The curvature of the energy in N for atoms coupled to cavities on a trigonal bipyramid

The bonds ⟨ij⟩ are 1–2, 1–3, 1–4, 1–5, 2–3, 2–4, 2–5, 3–4, 3–5. N bosonic excitations hop by −Σ t(bᵢ†bⱼ + bⱼ†bᵢ). On sites 4 and 5 a two-level atom holds at most one, at energy δ, and elsewhere a cavity holds any number, at energy 0. With E(N) the lowest eigenvalue, is G = E(N + 1) + E(N − 1) − 2E(N) positive?
  (a) N = 3; t = 2; δ = −1
  (b) N = 3; t = 1 on 1–2, 1–3, 2–3 and 2 elsewhere; δ = −4

Bounds are rounded outwards (lower ones down, upper ones up). Percentages come from the rounded numbers as printed.

(a) Take N = 2. Use the symmetric wavefunction ψ of the N positions, labelled by the sites' occupations. A hop from a site with n bosons then carries a factor n. No off-diagonal element is positive, so by Perron–Frobenius some ground state is nonnegative and has every symmetry. Up to the site permutations (1 2 3), (1 2) and (4 5), the amplitudes (with their weights) are ψ₁ on 20000 (3), ψ₂ on 11000 (6), ψ₃ on 10010 (12), ψ₄ on 00011 (2). The weight w counts the configurations that share an amplitude, times N!/Π nᵢ!. H is symmetric for the squared norm Σ wψ², and ⟨H⟩ = Σ wψ(Hψ)/Σ wψ². On the amplitudes, H acts as
  (Hψ)₁ = −8ψ₂ − 8ψ₃
  (Hψ)₂ = −4ψ₁ − 4ψ₂ − 8ψ₃
  (Hψ)₃ = −2ψ₁ − 4ψ₂ − 5ψ₃ − 2ψ₄
  (Hψ)₄ = −12ψ₃ − 2ψ₄
For any positive ψ, the lowest level is a weighted average of the entry-by-entry ratios Hψ/ψ, as the overlap of ψ with that nonnegative ground state shows. So the least ratio is a lower bound (Barta), while ⟨H⟩ is an upper bound. ψ = (40, 40, 32, 31) gives Hψ = (−576, −576, −462, −446), with ratios of about −14.4, −14.4, −14.44, −14.39. The least gives E(2) ≥ −231/16 = −14.4375, and ⟨H⟩ = (−69120 − 138240 − 177408 − 27652)/(4800 + 9600 + 12288 + 1922) ≤ −14.4152.

Take N = 3. The amplitudes (with their weights) are ψ₁ on 30000 (3), ψ₂ on 21000 (18), ψ₃ on 20010 (18), ψ₄ on 11100 (6), ψ₅ on 11010 (36), ψ₆ on 10011 (18). Now
  (Hψ)₁ = −12ψ₂ − 12ψ₃
  (Hψ)₂ = −2ψ₁ − 6ψ₂ − 4ψ₃ − 4ψ₄ − 8ψ₅
  (Hψ)₃ = −2ψ₁ − 4ψ₂ − ψ₃ − 8ψ₅ − 4ψ₆
  (Hψ)₄ = −12ψ₂ − 12ψ₅
  (Hψ)₅ = −4ψ₂ − 4ψ₃ − 2ψ₄ − 5ψ₅ − 4ψ₆
  (Hψ)₆ = −4ψ₃ − 8ψ₅ − 6ψ₆
ψ = (39, 39, 28, 39, 28, 23) gives Hψ = (−804, −804, −578, −804, −578, −474), with ratios of about −20.62, −20.62, −20.64, −20.62, −20.64, −20.61. The least gives E(3) ≥ −289/14 ≥ −20.6429, and ⟨H⟩ = (−94068 − 564408 − 291312 − 188136 − 582624 − 196236)/(4563 + 27378 + 14112 + 9126 + 28224 + 9522) ≤ −20.6272.

Take N = 4. The amplitudes (with their weights) are ψ₁ on 40000 (3), ψ₂ on 31000 (24), ψ₃ on 30010 (24), ψ₄ on 22000 (18), ψ₅ on 21100 (36), ψ₆ on 21010 (144), ψ₇ on 20011 (36), ψ₈ on 11110 (48), ψ₉ on 11011 (72). Now
  (Hψ)₁ = −16ψ₂ − 16ψ₃
  (Hψ)₂ = −2ψ₁ − 2ψ₂ − 4ψ₃ − 6ψ₄ − 6ψ₅ − 12ψ₆
  (Hψ)₃ = −2ψ₁ − 4ψ₂ − ψ₃ − 12ψ₆ − 6ψ₇
  (Hψ)₄ = −8ψ₂ − 8ψ₅ − 16ψ₆
  (Hψ)₅ = −4ψ₂ − 4ψ₄ − 8ψ₅ − 8ψ₆ − 8ψ₈
  (Hψ)₆ = −2ψ₂ − 2ψ₃ − 2ψ₄ − 2ψ₅ − 7ψ₆ − 2ψ₇ − 4ψ₈ − 4ψ₉
  (Hψ)₇ = −4ψ₃ − 8ψ₆ − 2ψ₇ − 8ψ₉
  (Hψ)₈ = −6ψ₅ − 12ψ₆ − ψ₈ − 6ψ₉
  (Hψ)₉ = −8ψ₆ − 4ψ₇ − 4ψ₈ − 6ψ₉
ψ = (35, 35, 23, 35, 35, 23, 17, 23, 17) gives Hψ = (−928, −928, −611, −928, −928, −611, −446, −611, −446), with ratios of about −26.51, −26.51, −26.57, −26.51, −26.51, −26.57, −26.24, −26.57, −26.24. The least gives E(4) ≥ −611/23 ≥ −26.5653, and ⟨H⟩ = (−97440 − 779520 − 337272 − 584640 − 1169280 − 2023632 − 272952 − 674544 − 545904)/(3675 + 29400 + 12696 + 22050 + 44100 + 76176 + 10404 + 25392 + 20808) ≤ −26.5024.

Hence G ≥ −26.5653 − 14.4375 − 2·(−20.6272) = 0.2516 and G ≤ −26.5024 − 14.4152 − 2·(−20.6429) = 0.3682, a range of 35% of the uncertified numerical value 0.336. So G > 0, and at any chemical potential μ strictly between −6.1897 and −5.9381, E − μN is lower at N = 3 than at 2 or 4.

(b) Take N = 2. Up to the site permutations (1 2 3), (1 2) and (4 5), the amplitudes (with their weights) are ψ₁ on 20000 (3), ψ₂ on 11000 (6), ψ₃ on 10010 (12), ψ₄ on 00011 (2). Now
  (Hψ)₁ = −4ψ₂ − 8ψ₃
  (Hψ)₂ = −2ψ₁ − 2ψ₂ − 8ψ₃
  (Hψ)₃ = −2ψ₁ − 4ψ₂ − 6ψ₃ − 2ψ₄
  (Hψ)₄ = −12ψ₃ − 8ψ₄
ψ = (7, 7, 9, 17) gives Hψ = (−100, −100, −130, −244), with ratios of about −14.29, −14.29, −14.44, −14.35. The least gives E(2) ≥ −130/9 ≥ −14.4445, and ⟨H⟩ = (−2100 − 4200 − 14040 − 8296)/(147 + 294 + 972 + 578) ≤ −14.3827.

Take N = 3. The amplitudes (with their weights) are ψ₁ on 30000 (3), ψ₂ on 21000 (18), ψ₃ on 20010 (18), ψ₄ on 11100 (6), ψ₅ on 11010 (36), ψ₆ on 10011 (18). Now
  (Hψ)₁ = −6ψ₂ − 12ψ₃
  (Hψ)₂ = −ψ₁ − 3ψ₂ − 4ψ₃ − 2ψ₄ − 8ψ₅
  (Hψ)₃ = −2ψ₁ − 4ψ₂ − 4ψ₃ − 4ψ₅ − 4ψ₆
  (Hψ)₄ = −6ψ₂ − 12ψ₅
  (Hψ)₅ = −4ψ₂ − 2ψ₃ − 2ψ₄ − 6ψ₅ − 4ψ₆
  (Hψ)₆ = −4ψ₃ − 8ψ₅ − 10ψ₆
ψ = (27, 27, 29, 27, 29, 39) gives Hψ = (−510, −510, −550, −510, −550, −738), with ratios of about −18.89, −18.89, −18.97, −18.89, −18.97, −18.92. The least gives E(3) ≥ −550/29 ≥ −18.9656, and ⟨H⟩ = (−41310 − 247860 − 287100 − 82620 − 574200 − 518076)/(2187 + 13122 + 15138 + 4374 + 30276 + 27378) ≤ −18.9366.

Take N = 4. The amplitudes (with their weights) are ψ₁ on 40000 (3), ψ₂ on 31000 (24), ψ₃ on 30010 (24), ψ₄ on 22000 (18), ψ₅ on 21100 (36), ψ₆ on 21010 (144), ψ₇ on 20011 (36), ψ₈ on 11110 (48), ψ₉ on 11011 (72). Now
  (Hψ)₁ = −8ψ₂ − 16ψ₃
  (Hψ)₂ = −ψ₁ − ψ₂ − 4ψ₃ − 3ψ₄ − 3ψ₅ − 12ψ₆
  (Hψ)₃ = −2ψ₁ − 4ψ₂ − 4ψ₃ − 6ψ₆ − 6ψ₇
  (Hψ)₄ = −4ψ₂ − 4ψ₅ − 16ψ₆
  (Hψ)₅ = −2ψ₂ − 2ψ₄ − 4ψ₅ − 8ψ₆ − 8ψ₈
  (Hψ)₆ = −2ψ₂ − ψ₃ − 2ψ₄ − 2ψ₅ − 7ψ₆ − 2ψ₇ − 2ψ₈ − 4ψ₉
  (Hψ)₇ = −4ψ₃ − 8ψ₆ − 8ψ₇ − 4ψ₉
  (Hψ)₈ = −6ψ₅ − 6ψ₆ − 4ψ₈ − 6ψ₉
  (Hψ)₉ = −8ψ₆ − 2ψ₇ − 4ψ₈ − 10ψ₉
ψ = (32, 32, 30, 32, 32, 30, 33, 30, 33) gives Hψ = (−736, −736, −690, −736, −736, −690, −756, −690, −756), with ratios of about −23, −23, −23, −23, −23, −23, −22.91, −23, −22.91. The least gives E(4) ≥ −23, and ⟨H⟩ = (−70656 − 565248 − 496800 − 423936 − 847872 − 2980800 − 898128 − 993600 − 1796256)/(3072 + 24576 + 21600 + 18432 + 36864 + 129600 + 39204 + 43200 + 78408) ≤ −22.9729.

Hence G ≥ −23 − 14.4445 − 2·(−18.9366) = 0.4287 and G ≤ −22.9729 − 14.3827 − 2·(−18.9656) = 0.5756, a range of 28% of the numerical value 0.517. So G > 0, and at any chemical potential μ strictly between −4.4921 and −4.0634, E − μN is lower at N = 3 than at 2 or 4.